The order of 2 forms of C₅H₄N₂, by two-sided energy bounds

A. 2-Cyanopyrrole, C₅H₄N₂, is the planar ring NH–C(CN)–CH–CH–CH, numbered 1 to 5 in that order, with C6–N7 on C2. The ring atoms lie on a circle in the yz plane, with z pointing from its centre to N1 and numbers increasing from +z towards +y, and outside bonds are radial. It has N1–C2 = 1.38, C2–C3 = 1.40, C3–C4 = 1.42, C4–C5 = 1.39, C5–N1 = 1.36, C2–C6 = 1.42, C6–N7 = 1.16, N–H = 1.01 and C–H = 1.09 Å. Its state is the lowest ¹A′ in Cs, from π₁² π₂² π₃² π₄².
B. 3-Cyanopyrrole, C₅H₄N₂, is the planar ring NH–CH–C(CN)–CH–CH, numbered 1 to 5 in that order, with C6–N7 on C3. The ring atoms lie on a circle in the yz plane, with z pointing from its centre to N1 and numbers increasing from +z towards +y, and outside bonds are radial. It has N1–C2 = 1.36, C2–C3 = 1.39, C3–C4 = 1.43, C4–C5 = 1.38, C5–N1 = 1.37, C3–C6 = 1.42, C6–N7 = 1.16, N–H = 1.01 and C–H = 1.09 Å. Its state is the lowest ¹A′ in Cs, from π₁² π₂² π₃² π₄².

At each geometry Ĥ is the Coulomb Hamiltonian of 8 π electrons (40 more are frozen) in 7 orbitals: the highest occupied π orbitals of restricted Hartree–Fock in cc-pVDZ, and the virtual combinations that complete the STO-3G π space by largest overlap. Its rounded integrals define a finite-basis problem, not the continuum one. Bound the energy differences, in mEh, from k Lanczos steps on each Hartree–Fock (HF) determinant. Bounds are rounded outwards. Widths are taken from the printed bounds; other table entries, intermediate steps and diagnostics use unrounded values.

As exceptions, Ritz differences, bounds on differences and percentages based on them come from bounds that are already rounded. The percentage after “at least” is rounded down.

Count each spectrum from its own HF energy (−300.568 Eh for A), so that the first Lanczos element is a₁ = 0. Later diagonal elements are a_k, and off-diagonal ones b_k. β is the second level rounded down, proved by an untimed Cholesky factorization of the whole matrix with its lowest state lifted. Percentages are the largest uncertified weights of excitations.
form | HF energy | states | second level | β | largest part of b₁² | b₁ | a₂ | b₂
A | 0 | 490 | 35% π₃ → π₅ | 217 | 8.2% π₂² → π₇² | 250.66 | 914.06 | 386.06
B | −4.06188 | 490 | 28% π₃ → π₅ | 233 | 6.8% π₂² → π₇² | 252.30 | 916.13 | 382.12

The lowest Ritz value U is an upper bound, and Temple's U − σ²/(β − U) a lower one. Lehmann's, the best from the same moments, is the lowest level after adding the diagonal element that makes β an eigenvalue. Take k = 2. For B, U = 916.13/2 − √(916.13²/4 + 252.30²) ≈ −64.89, with the residual σ = 382.12×64.89/√(252.30² + 64.89²) = 95.18, so Temple gives −64.89 − 95.18²/297.89 ≈ −96. Lehmann's extra element is 233 + 382.12²/(916.13 − 233 + 252.30²/233) = 385.7, which gives −90.9. For A, U = 914.06/2 − √(914.06²/4 + 250.66²) ≈ −64.23, with the residual σ = 386.06×64.23/√(250.66² + 64.23²) = 95.83, so Temple gives −64.23 − 95.83²/281.23 ≈ −96.9. Lehmann's extra element is 217 + 386.06²/(914.06 − 217 + 250.66²/217) = 368.1, which gives −92.1.

To enclose the difference between A and B (uncertified, 3.936), start from that of the HF energies, add a bound on the first one's correlation energy, and subtract the opposite bound on the second's. The correlation energies shown use Lehmann's bound:
k | ms | correlation, B | correlation, A | Ritz difference (no bound) | Temple | Lehmann | width/difference
1 | 0.8 | [−273.2, 0] | [−289.6, 0] | 4.1 | [−285.6, 277.3] | [−285.6, 277.3] | 140
2 | 2 | [−90.9, −64.8] | [−92.1, −64.2] | 4.7 | [−28.1, 35.2] | [−23.3, 30.8] | 14
3 | 2 | [−74.6, −70.8] | [−75.3, −70.4] | 4.46 | [−1.8, 9.1] | [−0.5, 8.3] | 2.2
4 | 3 | [−72.60, −71.68] | [−73.0, −71.6] | 4.14 | [2.14, 5.50] | [2.74, 5.07] | 0.59
6 | 3 | [−72.056, −71.990] | [−72.196, −72.108] | 3.94 | [3.805, 4.056] | [3.855, 4.010] | 0.039
8 | 4 | [−72.031, −72.023] | [−72.157, −72.146] | 3.94 | [3.915, 3.956] | [3.927, 3.947] | 0.0051
10 | 5 | [−72.028, −72.026] | [−72.153, −72.151] | 3.94 | [3.933, 3.939] | [3.934, 3.939] | 0.0013

Against the uncertified −72.027 and −72.15, the printed upper bounds at k = 4 are off by 0.347 and 0.55, which cancel to 0.203 in their difference. In the enclosure they add, along with Lehmann's 0.573 and 0.85, to 2.32 before its own rounding. The first row to prove that A lies above B is k = 4. Correlation within this space lowers the difference by at least 3.0%.

form | largest weights (uncertified) | correlation, k = 10 | above B | kJ/mol | CCSD(T), kJ/mol
A | 92% RHF and 1.1% π₄² → π₅² | [−72.153, −72.151] | [3.934, 3.939] | [10.32, 10.35] | 5.2
B | 92% RHF | [−72.028, −72.026] | 0 | 0 | 0

The last column, uncertified, correlates the valence electrons in all of cc-pVDZ. It puts A 50% below the middle of its interval, an effect of the small space that the bounds do not cover.